Which excitation classes a density-matrix bound needs: H₃SiCl, (6e, 6o)

The model geometry is C3v, with these bond lengths in Å: Si–Cl 2.07; each Si–H 1.49. Angle: H1–Si–H2 110°. H is the Coulomb Hamiltonian of 6 electrons in the 6 natural orbitals of a ¹A′ CASSCF/cc-pVDZ solution, with 14 inner orbitals (11 a′, 3 a″) kept full. This finite model is defined by its integrals in double precision, and its lower bounds say nothing about the continuum.

Orbitals (Cs labels; main atomic weights):
1 (a′): σ(Si–H); H 1s 48%, Si 3s 41%
2 (a′): σ(Si–H1); H1 1s 39%, Si 3p 39%
3 (a″): σ(Si–H2, Si–H3); H2/H3 1s 59%, Si 3p 39%
4 (a′): σ*(Si–H); H 1s 49%, Si 3s 43%
5 (a′): σ*(Si–H1); Si 3p 51%, H1 1s 26%
6 (a″): σ*(Si–H2, Si–H3); Si 3p 51%, H2/H3 1s 40%

The determinant Φ with occupations |222000⟩ lies at −750.2214 hartree. E is H's lowest singlet eigenvalue, in millihartree (mEh) from there, and −E will be called the correlation energy. If operators are sorted by whether each index is filled or empty in Φ, which classes tighten the lower bound?

Energy bounds are rounded outwards (lower ones down, upper ones up). The gaps and percentages that follow come from the printed numbers.

⟨H⟩ is linear in the one- and two-electron density matrices (the moments), so its minimum under conditions that every state obeys is a lower bound, here certified in interval arithmetic. The minimizing moments are called the optimum. With annihilators a, occupations n = a†a and their total N, ⟨B†B⟩ ≥ 0 for any linear combination B of monomials aa (D), a†a† (Q) or a†a (G). For aaa (T1) or a†aa (T2), the three-electron terms cancel in ⟨B†B + BB†⟩ ≥ 0. The moments are spin-invariant, and obey the sum rules ⟨X(N − 6)⟩ = ⟨XS_z⟩ = 0 for X = 1 or a†a.

Full CI (95 ¹A′ functions) gives a state Ψ with the leading weights |222000⟩ 0.971, |112110⟩ 0.0043, |121101⟩ 0.0043, |202020⟩ 0.0027, |220002⟩ 0.0027, |211101⟩ 0.0025 and occupations 1.985, 1.978, 1.978, 0.027, 0.016, 0.016. Ψ proves E ≤ −42.0019 and is numerically exact, so a lower bound's gap to that is its own slack. DQG gives E ≥ −45.30 in 0.2 s, a gap of 3.2981 mEh, or 7.9% of the correlation energy.

Write o for an annihilator on the filled orbitals 1, 2 and 3, and v for one on the empty 4, 5 and 6. The column Φ has ⟨B†B⟩, or ⟨B†B + BB†⟩, in Φ for a monomial B on distinct spin orbitals. Moments are uncertified. Barring one class of monomials from the B of DQG gives:
class | monomials | Φ | E ≥ without it | factor on the gap
oo (D) | C(6,2) = 15 | 1 | −46.05 | ×1.23
ov (D) | 6×6 = 36 | 0 | −45.76 | ×1.14
vv (D) | C(6,2) = 15 | 0 | −46.08 | ×1.24
o†o† (Q) | C(6,2) = 15 | 0 | −46.40 | ×1.33
o†v† (Q) | 6×6 = 36 | 0 | −45.67 | ×1.11
v†v† (Q) | C(6,2) = 15 | 1 | −46.33 | ×1.31
o†o (G) | 6×6 = 36 | 0 | −46.82 | ×1.46
o†v (G) | 6×6 = 36 | 0 | −63.5 | ×6.52
v†o (G) | 6×6 = 36 | 1 | −63.5 | ×6.52
v†v (G) | 6×6 = 36 | 0 | −47.26 | ×1.59

Without vv, the optimum violates D, for example on orbitals 1 [σ(Si–H)], 2 [σ(Si–H1)] and 5 [σ*(Si–H1)]. Take B₁ = a₁↓a₁↑, B₂ = a₂↓a₂↑ and B₃ = a₅↓a₅↑.
rounded mean of | Ψ | optimum
B₁†B₁ = n₁↑n₁↓ | 0.9879 | 0.9891
B₂†B₂ = n₂↑n₂↓ | 0.9844 | 0.9856
B₃†B₃ = n₅↑n₅↓ | 0.0038 | 0.0045
B₁†B₂ = a†₁↑a†₁↓a₂↓a₂↑ | 0.0033 | 0.0047
B₁†B₃ = a†₁↑a†₁↓a₅↓a₅↑ | −0.0221 | −0.0515
B₂†B₃ = a†₂↑a†₂↓a₅↓a₅↑ | −0.0522 | −0.0612
For B = B₁ + B₂ + 14B₃, the last column gives ⟨B†B⟩ = 0.9891 + 0.9856 + 196×0.0045 + 2×0.0047 − 28×0.0515 − 28×0.0612 = −0.2895, against 0.6433 in Ψ.

Without o†o†, the optimum violates Q, for example on orbitals 2 [σ(Si–H1)], 3 [σ(Si–H2, Si–H3)] and 4 [σ*(Si–H)]. Take B₁ = a†₄↑a†₄↓, B₂ = a†₃↑a†₃↓ and B₃ = a†₂↑a†₂↓.
rounded mean of | Ψ | optimum
B₁†B₁ = (1−n₄↑)(1−n₄↓) = 1 − n₄↑ − n₄↓ + n₄↑n₄↓ | 0.9798 | 0.9789
B₂†B₂ = (1−n₃↑)(1−n₃↓) = 1 − n₃↑ − n₃↓ + n₃↑n₃↓ | 0.0068 | 0.0055
B₃†B₃ = (1−n₂↑)(1−n₂↓) = 1 − n₂↑ − n₂↓ + n₂↑n₂↓ | 0.0068 | 0.0055
B₁†B₂ = a₄↓a₄↑a†₃↑a†₃↓ = a†₃↑a†₃↓a₄↓a₄↑ | −0.0490 | −0.0452
B₁†B₃ = a₄↓a₄↑a†₂↑a†₂↓ = a†₂↑a†₂↓a₄↓a₄↑ | −0.0490 | −0.0452
B₂†B₃ = a₃↓a₃↑a†₂↑a†₂↓ = a†₂↑a†₂↓a₃↓a₃↑ | 0.0027 | −0.0054
For B = B₁ + 7B₂ + 7B₃, the last column gives ⟨B†B⟩ = 0.9789 + 49×0.0055 + 49×0.0055 − 14×0.0452 − 14×0.0452 − 98×0.0054 = −0.2769, against 0.5388 in Ψ.

Without o†v, the optimum violates G, for example on orbitals 1 [σ(Si–H)], 2 [σ(Si–H1)], 3 [σ(Si–H2, Si–H3)], 4 [σ*(Si–H)], 5 [σ*(Si–H1)] and 6 [σ*(Si–H2, Si–H3)]. Take B₁ = a†₆↑a₃↑, B₂ = a†₄↑a₁↑ and B₃ = a†₂↑a₅↑.
rounded mean of | Ψ | optimum
B₁†B₁ = n₃↑(1−n₆↑) = n₃↑ − n₃↑n₆↑ | 0.986 | 0.986
B₂†B₂ = n₁↑(1−n₄↑) = n₁↑ − n₁↑n₄↑ | 0.983 | 0.986
B₃†B₃ = (1−n₂↑)n₅↑ = n₅↑ − n₂↑n₅↑ | 0.005 | 0.014
B₁†B₂ = a†₃↑a₆↑a†₄↑a₁↑ = −a†₃↑a†₄↑a₆↑a₁↑ | 0.004 | 0.000
B₁†B₃ = a†₃↑a₆↑a†₂↑a₅↑ = a†₂↑a†₃↑a₆↑a₅↑ | −0.002 | −0.119
B₂†B₃ = a†₁↑a₄↑a†₂↑a₅↑ = a†₁↑a†₂↑a₅↑a₄↑ | 0.004 | 0.119
For B = B₁ − B₂ + 6B₃, the last column gives ⟨B†B⟩ = 0.986 + 0.986 + 36×0.014 − 2×0.000 − 12×0.119 − 12×0.119 = −0.380, against 2.069 in Ψ.

Now add one three-index class to DQG. An eigenvalue is the least value of a condition's mean square over B with coefficients of norm 1, here at the DQG optimum (– if above −10⁻⁵).
class | monomials | Φ | eigenvalue | E ≥ | gap closed
ooo (T1) | C(6,3) = 20 | 1 | – | −45.30 | 0%
oov (T1) | C(6,2)×6 = 90 | 0 | −0.0020 | −43.779 | 46%
ovv (T1) | 6×C(6,2) = 90 | 0 | −0.0017 | −43.778 | 46%
vvv (T1) | C(6,3) = 20 | 1 | – | −45.30 | 0%
o†oo (T2) | 6×C(6,2) = 90 | 0 | −0.00035 | −45.28 | 0.6%
o†ov (T2) | 6×6×6 = 216 | 0 | −0.0019 | −43.802 | 45%
o†vv (T2) | 6×C(6,2) = 90 | 1 | – | −45.30 | 0%
v†oo (T2) | 6×C(6,2) = 90 | 1 | – | −45.30 | 0%
v†ov (T2) | 6×6×6 = 216 | 0 | −0.0019 | −43.764 | 47%
v†vv (T2) | 6×C(6,2) = 90 | 0 | −0.0010 | −45.22 | 2.4%

Within v†ov, the DQG optimum violates T2, for example on orbitals 1 [σ(Si–H)], 2 [σ(Si–H1)], 4 [σ*(Si–H)] and 5 [σ*(Si–H1)]. Take B₁ = a†₅↓a₄↑a₂↑, B₂ = a†₄↓a₅↑a₁↑ and B₃ = a†₅↓a₅↑a₂↑, with {B₁†, B₂} = 0 (braces are anticommutators).
rounded mean of | Ψ | DQG
{B₁†, B₁} = n₂↑n₄↑(1−n₅↓) + (1−n₂↑)(1−n₄↑)n₅↓ = n₅↓ + n₂↑n₄↑ − n₂↑n₅↓ − n₄↑n₅↓ | 0.0098 | 0.0087
{B₂†, B₂} = n₁↑(1−n₄↓)n₅↑ + (1−n₁↑)n₄↓(1−n₅↑) | 0.0062 | 0.0036
{B₃†, B₃} = n₂↑n₅↑(1−n₅↓) + (1−n₂↑)(1−n₅↑)n₅↓ | 0.0042 | 0.0028
{B₁†, B₃} = [n₂↑(1−n₅↓) − (1−n₂↑)n₅↓]a†₄↑a₅↑ = (n₂↑ − n₅↓)a†₄↑a₅↑ | 0.0041 | 0.0031
{B₂†, B₃} = −[n₅↑ + (1−n₅↑)]a†₁↑a†₅↓a₄↓a₂↑ = −a†₁↑a†₅↓a₄↓a₂↑ | −0.0033 | −0.0031
For B = B₁ − 2B₂ − 3B₃, the last column gives ⟨B†B + BB†⟩ = 0.0087 + 4×0.0036 + 9×0.0028 − 6×0.0031 − 12×0.0031 = −0.0075, against 0.0082 in Ψ. Alone, this 3×3 block gives E ≥ −45.25, closing 1.5% of the gap.

Two classes in the same B also bring their cross terms. The best six of the 21 pairs within T1 or T2:
pair | their separate shares | E ≥ | gap closed
o†vv with v†ov | 0% and 47% | −42.589 | 82%
ovv with ooo | 46% and 0% | −42.617 | 81%
o†ov with v†oo | 45% and 0% | −42.753 | 77%
oov with vvv | 46% and 0% | −42.825 | 75%
oov with ovv | 46% and 46% | −43.337 | 60%
o†oo with v†ov | 0.6% and 47% | −43.430 | 57%

Across o†vv and v†ov, the DQG optimum violates T2, for example on orbitals 2 [σ(Si–H1)], 3 [σ(Si–H2, Si–H3)], 4 [σ*(Si–H)], 5 [σ*(Si–H1)] and 6 [σ*(Si–H2, Si–H3)]. Take B₁ = a†₂↑a₆↑a₄↑, B₂ = a†₄↓a₅↑a₃↓, B₃ = a†₄↓a₆↑a₂↓ and B₄ = a†₆↓a₄↑a₂↓, with {B₁†, B₂} = {B₂†, B₄} = 0.
rounded mean of | Ψ | DQG
{B₁†, B₁} = (1−n₂↑)n₄↑n₆↑ + n₂↑(1−n₄↑)(1−n₆↑) = n₂↑ − n₂↑n₄↑ − n₂↑n₆↑ + n₄↑n₆↑ | 0.9738 | 0.9768
{B₂†, B₂} = n₃↓(1−n₄↓)n₅↑ + (1−n₃↓)n₄↓(1−n₅↑) | 0.0080 | 0.0075
{B₃†, B₃} = n₂↓(1−n₄↓)n₆↑ + (1−n₂↓)n₄↓(1−n₆↑) | 0.0080 | 0.0075
{B₄†, B₄} = n₂↓n₄↑(1−n₆↓) + (1−n₂↓)(1−n₄↑)n₆↓ | 0.0062 | 0.0043
{B₁†, B₃} = [n₆↑ + (1−n₆↑)]a†₄↑a†₄↓a₂↓a₂↑ = a†₄↑a†₄↓a₂↓a₂↑ | −0.0490 | −0.0532
{B₁†, B₄} = −[n₄↑ + (1−n₄↑)]a†₆↑a†₆↓a₂↓a₂↑ = −a†₆↑a†₆↓a₂↓a₂↑ | 0.0152 | 0.0054
{B₂†, B₃} = [(1−n₄↓) + n₄↓]a†₃↓a†₅↑a₆↑a₂↓ = a†₃↓a†₅↑a₆↑a₂↓ | 0.0022 | 0.0039
{B₃†, B₄} = −[n₂↓ + (1−n₂↓)]a†₆↑a†₆↓a₄↓a₄↑ = −a†₆↑a†₆↓a₄↓a₄↑ | −0.0041 | −0.0046
For B = B₁ − 6B₂ + 14B₃ + 12B₄, the last column gives ⟨B†B + BB†⟩ = 0.9768 + 36×0.0075 + 196×0.0075 + 144×0.0043 − 28×0.0532 + 24×0.0054 − 168×0.0039 − 336×0.0046 = −0.2248, against 0.9682 in Ψ. Alone, this 4×4 block gives E ≥ −45.24, closing 1.8% of the gap.

Across ovv and ooo, the DQG optimum violates T1, for example on orbitals 2 [σ(Si–H1)], 3 [σ(Si–H2, Si–H3)], 4 [σ*(Si–H)] and 5 [σ*(Si–H1)]. Take B₁ = a₃↓a₃↑a₂↑, B₂ = a₄↓a₄↑a₂↑ and B₃ = a₅↓a₅↑a₂↑.
rounded mean of | Ψ | DQG
{B₁†, B₁} = n₂↑n₃↑n₃↓ + (1−n₂↑)(1−n₃↑)(1−n₃↓) = 1 − n₂↑ − n₃↑ − n₃↓ + n₂↑n₃↑ + n₂↑n₃↓ + n₃↑n₃↓ | 0.9755 | 0.9797
{B₂†, B₂} = n₂↑n₄↑n₄↓ + (1−n₂↑)(1−n₄↑)(1−n₄↓) | 0.0077 | 0.0054
{B₃†, B₃} = n₂↑n₅↑n₅↓ + (1−n₂↑)(1−n₅↑)(1−n₅↓) | 0.0049 | 0.0038
{B₁†, B₂} = [n₂↑ + (1−n₂↑)]a†₃↑a†₃↓a₄↓a₄↑ = a†₃↑a†₃↓a₄↓a₄↑ | −0.0490 | −0.0532
{B₁†, B₃} = [n₂↑ + (1−n₂↑)]a†₃↑a†₃↓a₅↓a₅↑ = a†₃↑a†₃↓a₅↓a₅↑ | −0.0152 | −0.0054
{B₂†, B₃} = [n₂↑ + (1−n₂↑)]a†₄↑a†₄↓a₅↓a₅↑ = a†₄↑a†₄↓a₅↓a₅↑ | 0.0041 | 0.0046
For B = B₁ + 13B₂ − 11B₃, the last column gives ⟨B†B + BB†⟩ = 0.9797 + 169×0.0054 + 121×0.0038 − 26×0.0532 + 22×0.0054 − 286×0.0046 = −0.2279, against 0.7575 in Ψ. Alone, this 3×3 block gives E ≥ −45.25, closing 1.5% of the gap.

From the best pair, classes are added according to the eigenvalue that they expose at the last optimum.
added | eigenvalue | spin-adapted operators | E ≥ | gap over −E | DQG gap closed | seconds
o†vv, v†ov | −0.0036 | 117 | −42.589 | 1.4% | 82% | 0.2
o†oo | −0.00090 | 153 | −42.358 | 0.85% | 89% | 0.3
v†vv | −0.00028 | 189 | −42.256 | 0.60% | 92% | 0.5
o†ov | −0.00025 | 270 | −42.0558 | 0.13% | 98% | 0.8
v†oo | −0.00003 | 306 | −42.0140 | 0.029% | 99.6% | 0.9
ooo, oov, ovv, vvv | not calculated | 396 | −42.0139 | 0.029% | 99.6% | 1.1

With 30% of the operators, o†vv and v†ov bring 82% of what all of T1 and T2 bring.